Lower bounds from smaller clusters, for charges (+4, −1, −1, −1, −1) of masses (∞, 5, 3, 3, 1)

Five point charges move in continuous three-dimensional space, with H = Σ pᵢ²/2mᵢ + Σᵢ<ⱼ qᵢqⱼ/rᵢⱼ and ħ = 1. Particles 1 to 5 have charges +4, −1, −1, −1, −1 and masses ∞, 5, 3, 3, 1. E is the bottom of the spectrum, with identical particles symmetric in space. Labels such as 12 name groups of particles. Bound E by splitting H.

Bounds are rounded outwards (lower ones down, upper ones up). Gaps, and percentages of them, come from the printed numbers.

If H is split into pieces, E is at least the sum of their ground energies. An attraction −g/r with kinetic energy νk²/2, where the momentum k is conjugate to the separation, has the ground energy −g²/(2ν). An isolated pair has ν = 1/mᵢ + 1/mⱼ:
attracting pairs | g | ν | energy alone
12 | 4 | 0.2 | −40
13, 14 | 4 | 1/3 | −24
15 | 4 | 1 | −8

Drop the repulsions (23, 24, 25, 34, 35, 45) and divide each particle's kinetic energy equally among its attractions. Rounded down, the pairs get ν₁₂ = 0.2; ν₁₃ = ν₁₄ = 1/3; ν₁₅ = 1, so E ≥ −½[16/0.2 + 2 × 16/(1/3) + 16/1] = −96.00. Letting each k mix in the other particles' momenta was found to gain under 2%.

A triple can also keep part of a repulsion. Each takes a positive part of the kinetic form, which fixes its three ν (rounded here, with their shares of the isolated values; the rest of each is spent in triples that lack that pair). Its energy is at least inf (hφ)/φ for its Hamiltonian h and any φ > 0 (Barta). Here log φ is a polynomial of 255 terms in compactified distances, and Bernstein expansions verify the infimum. With optimized shares:
123 (and likewise 124): potential −1.82/r₁₂ − 2/r₁₃ + 1/r₂₃, with ν₁₂ = 0.09054 (45%), ν₁₃ = 0.15426 (46%), ν₂₃ = 0.22728 (43%). Its pair 12 alone would have −18.29, and the triple is above −22.936.
125: potential −0.36/r₁₂ − 1.24/r₁₅ + 1/r₂₅, with ν₁₂ = 0.01885 (9.4%), ν₁₅ = 0.21405 (21%), ν₂₅ = 0.21874 (18%). Its pair 15 alone would have −3.592, and the triple is above −3.662.
134: potential −1.56/r₁₃ − 1.56/r₁₄ + 1/r₃₄, with ν₁₃ = 0.1346 (40%), ν₁₄ = 0.1346 (40%), ν₃₄ = 0.2419 (36%). Its pair 13 alone would have −9.040, and the triple is above −11.948.
135 (and likewise 145): potential −0.44/r₁₃ − 1.38/r₁₅ + 1/r₃₅, with ν₁₃ = 0.04394 (13%), ν₁₅ = 0.39238 (39%), ν₃₅ = 0.40961 (31%). Its pair 15 alone would have −2.427, and the triple is above −2.458.
So E ≥ −2 × 22.936 − 3.662 − 11.948 − 2 × 2.458 ≥ −66.40.

From above, 300 correlated Gaussians give E ≤ −65.59, in ball arithmetic. Relative to that energy:
pieces | E ≥ | gap | seconds
pairs, equal shares | −96.00 | 46% | –
triples | −66.40 | 1.2% | 99
Thus −66.40 ≤ E ≤ −65.59, from the row for triples. Triples close 97% of the gap that pairs leave.

The rest is uncertified. The triples' own trial energies add up to −66.00, so up to about 49% of their gap comes from bounding them, and the rest from the splitting. With the repulsions dropped, the best triples would give about −96.0. In the Gaussian state the repulsion is 14.4 (23, 24), 1.20 (25), 5.37 (34) and 2.32 (35, 45), or 77% of the pairs' gap of 30.41. Each triple's mean in that state exceeds its bound. The last column is the loss, relative to |E|, of the best splitting without that triple and its copies.
triple | mean | excess, over all copies | loss without it
123 (×2) | −22.731 | 0.410 | 24%
125 | −3.572 | 0.090 | 2.8%
134 | −11.791 | 0.157 | 8.5%
135 (×2) | −2.386 | 0.144 | 6.0%

The relaxations' optimal ⟨1/r⟩, beside the Gaussian state's:
pairs | coupling | triples' optimum | Gaussians
12 | −4 | 19 | 18.8
13, 14 | −4 | 9.3 | 9.30
15 | −4 | 1.3 | 1.22
23, 24 | +1 | 7.0 | 7.22
25 | +1 | 1.2 | 1.20
34 | +1 | 5.1 | 5.37
35, 45 | +1 | 1.2 | 1.16